Certifying the spin gap of acepentalene in the Hubbard model

The molecule is C₁₀H₆, with the SMILES C1=CC2=C3C1=CC=C3C=C2. Its 10 carbons, numbered in that order, have one π orbital each, and the 12 bonds are 1–2–…–10, 1–5, 3–10 and 4–8. The Hamiltonian is H = −t Σ hᵢⱼ + U Σ nᵢ↑nᵢ↓, where hᵢⱼ = Σσ (c†ᵢσ cⱼσ + h.c.) hops along a bond. Here t = 1 and U = 1, so energies are in units of t.

For 10 π electrons in this finite lattice model, E(S) is the lowest energy with total spin S. Which spin lies lowest, and by how much?

Bounds are rounded outwards (lower ones down, upper ones up). Gaps and ratios come from the rounded numbers.

The Hückel levels are −2.5141, −1.5321 (twice), −0.5720, −0.3473 (twice), 1, 1.8794 (twice) and 2.0861, so 10 free electrons leave an open shell, with two in the two orbitals at −0.3473. The odd ring on atoms 3, 4, 8, 9 and 10 puts the graph outside Lieb's theorem. The table has the first four of the six possible spins.

S | multiplets | free electrons | E(S) ≤ (Lanczos vector)
0 | 19,404 | −13.00 | −10.678
1 | 29,700 | −13.00 | −10.729
2 | 12,375 | −11.42 | −9.458
3 | 1,925 | −8.01 | −6.548

The trial states suggest Δ = E(0) − E(1) ≈ 0.051, but a positive lower bound on Δ needs a lower bound on E(0) above −10.729. We minimize ⟨H⟩ over moments for which ⟨A†B⟩ is a positive semidefinite matrix, and verify the dual solution in interval arithmetic. The sector enters as ⟨A†Z⟩ = 0 for Z = Σnᵢ − 10 and the total Sᶻ − S and S⁺, which annihilate a multiplet's top state. Moments are averaged over the six permutations of the atoms that preserve H. Rung 0 draws A and B from 1, cᵢσ, nᵢ, nᵢ↑nᵢ↓, cᵢ↑cᵢ↓ and the spins Sᵢ, and each later rung adds a family, all together with adjoints, spin-rotated images and i ↔ j.

rung | added | moments | seconds | E(0) ≥ | E(1) ≥ | Δ ≥ | Δ ≤
0 | – | 72 and 127 | 0.2 | −12.886 | −12.886 | −2.157 | 2.208
1 | nᵢ↓cᵢ↑ on the 10 atoms | 98 and 179 | 0.3 | −11.221 | −10.940 | −0.492 | 0.262
2 | Sᶻᵢcⱼ↑ + S⁻ᵢcⱼ↓ on the 12 bonds | 209 and 409 | 1.1 | −10.942 | −10.844 | −0.213 | 0.166
3 | Sᶻᵢcₖ↑ + S⁻ᵢcₖ↓ on the 18 pairs i, k two bonds apart | 501 and 1061 | 8.0 | −10.871 | −10.793 | −0.142 | 0.115
4 | nᵢcⱼ↑ on the 12 bonds | 763 and 1604 | 24 | −10.869 | −10.785 | −0.140 | 0.107
5 | c†c and cc on all 45 pairs (the D, Q and G conditions) | 1130 and 2611 | 93 | −10.740 | −10.753 | −0.011 | 0.075
6 | c†ⱼ↓cᵢ↑cᵢ↓ on the 12 bonds | 1426 and 3218 | 109 | −10.731 | −10.747 | −0.002 | 0.069

No rung proves Δ > 0: the last leaves 0.053 between the bounds on E(0), which is 1.0 times the expected gap. The differences of each rung's two lower bounds, −0.281, −0.098, −0.078, −0.084, 0.013 and 0.016 from rung 1 on, are only estimates, and rungs 1, 2, 3 and 4 have the sign opposite to the trial states'.

Fixing Sᶻ = 0 alone could never prove this order, since the triplet has such a component too. At rung 4 the bound with no condition on the spin is −10.876, against −10.869 for S = 0.

Some uncertified moments at rung 6, beside the symmetry-averaged trial states', are:

moment | S = 0, optimum | S = 0, trial | S = 1, optimum | S = 1, trial
⟨Sᶻ₁⟩ | 0.000 | 0.000 | 0.111 | 0.110
⟨Sᶻ₃⟩ | 0.000 | 0.000 | 0.117 | 0.119
⟨Sᶻ₄⟩ | 0.000 | 0.000 | −0.016 | −0.018
⟨h₁₂⟩ | 1.315 | 1.330 | 1.339 | 1.347
⟨h₁₅⟩ | 0.969 | 0.969 | 0.960 | 0.959
⟨h₃₄⟩ | 0.992 | 0.992 | 1.016 | 1.018
electrons per orbital at −1.5321 | 1.980 | 1.983 | 1.985 | 1.987
electrons per orbital at −0.5720 | 1.860 | 1.866 | 1.972 | 1.983
electrons per orbital at −0.3473 | 1.052 | 1.056 | 1.004 | 1.001
electrons per orbital at 1.0000 | 0.036 | 0.026 | 0.021 | 0.017

For other values of U the first rungs give these lower bounds on Δ.

U | E(1) ≤ | E(0) ≤ | difference | rung 1 | rung 2 | rung 3 | rung 4
2 | −8.769 | −8.788 | −0.019 | −1.017 | −0.474 | −0.335 | −0.332
4 | −5.890 | −6.114 | −0.224 | −1.705 | −0.866 | −0.656 | −0.652
8 | −3.337 | −3.511 | −0.174 | −1.669 | −0.736 | −0.552 | −0.549
16 | −1.734 | −1.825 | −0.091 | −1.102 | −0.400 | −0.294 | −0.292